Choosing moments to bound the energy of a C₈H₆ hydrocarbon with one square and one pentagon in the Hubbard model

The molecule is C₈H₆, with the SMILES C=C1C=C2C=CC2=C1. Its eight carbons, numbered in that order, have one π orbital each, and the nine bonds are 1–2–…–8, 2–8 and 4–7. The Hamiltonian is H = −t Σ hᵢⱼ + U Σ nᵢ↑nᵢ↓, where hᵢⱼ = Σσ (c†ᵢσ cⱼσ + h.c.) hops along a bond. Here t = 1 and U = 3, so energies are in units of t.

E₀ is the lowest energy of this finite lattice model with eight π electrons. Which of nine families of constraints raise a lower bound on it most cheaply?

Bounds are rounded outwards (lower ones down, upper ones up), and in the table of candidates, shares between 1.5% and 2% are rounded down. Unless stated otherwise, gaps and percentages come from the printed numbers.

The Hückel levels are −2.414, −1.532, −0.802, −0.347, 0.414, 0.555, 1.879 and 2.247, so eight free electrons close a shell below a gap of 0.761, at a total of −10.19. With the interaction, the best determinant found, which breaks spin symmetry with |n↑ − n↓| up to 0.72, gives E₀ ≤ −4.673, and a Lanczos vector of spin 0 over 4900 determinants gives E₀ ≤ −5.653. Their difference, 0.980, serves as the correlation energy.

A ground state makes the matrix ⟨A†B⟩ positive semidefinite for A, B in any list of operators, and has ⟨A†(Σnᵢ − 8)⟩ = 0, so the least ⟨H⟩ under these conditions is a lower bound. The first list has 1, cᵢσ, nᵢ, nᵢ↑nᵢ↓, cᵢ↑cᵢ↓, the spins Sᵢ and their adjoints. Averaging over spin rotations and the symmetry (3↔8, 4↔7, 5↔6) leaves 119 unknown moments, and the bound is −10.184. No state has the optimal moments found. They make atom 2 empty, single and double with probabilities p₀ = 0.000, p₁ = 1.000 and p₂ = 0.000, for which Cauchy–Schwarz limits √(⟨h₁₂⟩² + ⟨h₂₃⟩² + ⟨h₂₈⟩²) to √(8p₁)(√p₀ + √p₂) = 0.00, yet they have √(1.568² + 0.868² + 0.868²) = 1.99.

At atom 2 the equations of motion are
  [c₂↑, H] = −c₁↑ − c₃↑ − c₈↑ + 3n₂↓c₂↑,
  [n₂↓c₂↑, H] = 3n₂↓c₂↑ − (n₂↓c₁↑ − S⁻₂c₁↓ + c†₁↓c₂↑c₂↓) − (n₂↓c₃↑ − S⁻₂c₃↓ + c†₃↓c₂↑c₂↓) − (n₂↓c₈↑ − S⁻₂c₈↓ + c†₈↓c₂↑c₂↓).
They suggest some of these nine candidates, each taken together with adjoints, spin-rotated images and i ↔ j:
- Hubbard operators: nᵢ↓cᵢ↑ on the 8 atoms
- bond hops: c†ᵢσ cⱼσ′ on the 9 bonds
- spin-dressed electrons: Sᶻᵢcⱼ↑ + S⁻ᵢcⱼ↓ on the 9 bonds
- charge-dressed electrons: nᵢcⱼ↑ on the 9 bonds
- electron triples: cᵢ↑cᵢ↓cⱼ↑ on the 9 bonds
- distant spin dressings: Sᶻᵢcₖ↑ + S⁻ᵢcₖ↓ on the 11 pairs i, k two bonds apart
- two-site density matrices: ρ ⪰ 0 on the 9 bonds
- three-site density matrices: ρ ⪰ 0 on the 13 connected triples
- stationarity conditions: ⟨[H, A†B]⟩ = 0, true of any eigenstate, for A and B of the form cᵢ↑ or nᵢ↓cᵢ↑

Each round tries every candidate left. The table gives the share of the remaining gap that it closes, and in brackets the moments that it adds. Of those that close at least 2% and a third of the round's largest share, the best per added moment is kept. A row ends when its family is kept. We stop after six rounds. Figures for sets whose bounds aren't printed use unrounded values.

candidate | round 1 | round 2 | round 3 | round 4 | round 5 | round 6
Hubbard operators | 85% (45) | 77% (29)
bond hops | 69% (168) | 55% (158) | 1% (158) | 9% (138) | 1% (112) | 2% (92)
spin-dressed electrons | 0% (139) | 40% (123) | 56% (177)
charge-dressed electrons | 56% (138) | 34% (122) | 15% (176) | 5% (272) | 6% (366)
electron triples | 0% (107) | 6% (95) | 0% (95) | 0% (88) | 0% (88) | 0% (81)
distant spin dressings | 0% (188) | 15% (188) | 38% (228) | 50% (347)
two-site density matrices | 34% (16)
three-site density matrices | 65% (483) | 46% (467) | 13% (450) | 21% (377) | 1.6% (351) | 8% (285)
stationarity conditions | 0% (55) | 0.4% (51) | 1% (39) | 1% (39) | 1% (39) | 1% (39)

round | added | moments | largest block | seconds for the kept set | E₀ ≥ | gap/correlation energy
1 | two-site density matrices | 135 | 10 | 0.2 | −8.634 | 304%
2 | Hubbard operators | 164 | 10 | 0.2 | −6.337 | 70%
3 | spin-dressed electrons | 341 | 20 | 0.3 | −5.954 | 31%
4 | distant spin dressings | 688 | 31 | 1.2 | −5.805 | 16%
5 | charge-dressed electrons | 1054 | 41 | 3.6 | −5.796 | 15%
6 | three-site density matrices | 1339 | 41 | 5.9 | −5.784 | 13%

The spin-dressed electrons work together with the two-site density matrices: they raise the bound by under 0.001 in round 1, but by 1.195 in round 2. Once the Hubbard operators are in, the gain from bond hops falls from 1.638 to 0.006. Leaving one family out of the final set multiplies its gap by 1.00 (two-site density matrices), 3.4 (Hubbard operators), 2.3 (spin-dressed electrons), 1.59 (distant spin dressings), 1.14 (charge-dressed electrons) and 1.09 (three-site density matrices).

Here are some uncertified moments of the optima found, beside the symmetry-averaged trial state's. Some spin correlations are left out.

moment | round 1 | round 2 | round 6 | trial state
⟨n₁⟩ | 1.000 | 0.997 | 0.991 | 0.988
⟨n₂⟩ | 1.000 | 1.000 | 1.000 | 0.998
⟨n₃⟩ | 0.997 | 1.003 | 1.007 | 1.010
⟨n₄⟩ | 1.004 | 1.004 | 1.006 | 1.007
⟨n₅⟩ | 0.999 | 0.994 | 0.992 | 0.990
⟨n₁↑n₁↓⟩ | 0.061 | 0.062 | 0.089 | 0.095
⟨n₂↑n₂↓⟩ | 0.060 | 0.139 | 0.148 | 0.150
⟨n₃↑n₃↓⟩ | 0.059 | 0.103 | 0.129 | 0.134
⟨n₄↑n₄↓⟩ | 0.062 | 0.119 | 0.143 | 0.148
⟨n₅↑n₅↓⟩ | 0.041 | 0.090 | 0.115 | 0.123
⟨h₁₂⟩ | 1.303 | 1.183 | 1.270 | 1.353
⟨h₂₃⟩ | 1.067 | 0.915 | 0.807 | 0.740
⟨h₃₄⟩ | 1.283 | 1.154 | 1.283 | 1.339
⟨h₄₅⟩ | 1.034 | 0.852 | 0.780 | 0.724
⟨h₄₇⟩ | 0.806 | 0.679 | 0.599 | 0.566
⟨S₁·S₂⟩ | – | – | −0.381 | −0.420
⟨S₂·S₃⟩ | – | – | −0.147 | −0.117
⟨S₃·S₄⟩ | – | – | −0.373 | −0.397
⟨S₄·S₅⟩ | – | – | −0.162 | −0.116

The mean occupations per one-electron orbital, each rounded on its own, are:

level | round 1 | round 2 | round 6 | trial state
−2.414 | 1.998 | 1.954 | 1.915 | 1.917
−1.532 | 1.958 | 1.896 | 1.874 | 1.851
−0.802 | 1.948 | 1.711 | 1.788 | 1.803
−0.347 | 1.987 | 1.419 | 1.633 | 1.679
0.414 | 0.045 | 0.502 | 0.311 | 0.294
0.555 | 0.031 | 0.401 | 0.285 | 0.253
1.879 | 0.012 | 0.068 | 0.107 | 0.112
2.247 | 0.021 | 0.051 | 0.088 | 0.090

With the multipliers checked in interval arithmetic, the families kept give −5.784 ≤ E₀ ≤ −5.653. For other values of U, here is the bracket with the first list and Hubbard operators, and the share of it that one more family closes.

U | 1 | 2 | 4 | 8 | 16
E₀ ≤ | −8.357 | −6.851 | −4.726 | −2.714 | −1.420
E₀ ≥ | −8.495 | −7.270 | −5.596 | −3.710 | −2.118
bond hops | 0% | 0% | 0.1% | 0.3% | 0.2%
spin-dressed electrons | 51% | 55% | 57% | 61% | 66%
charge-dressed electrons | 17% | 15% | 15% | 16% | 15%
electron triples | 0% | 0% | 0% | 0% | 0%
distant spin dressings | 44% | 41% | 34% | 25% | 14%
two-site density matrices | 0% | 0% | 0% | 0% | 0%
three-site density matrices | 4% | 8% | 18% | 29% | 35%
stationarity conditions | 0% | 0% | 0% | 0% | 0%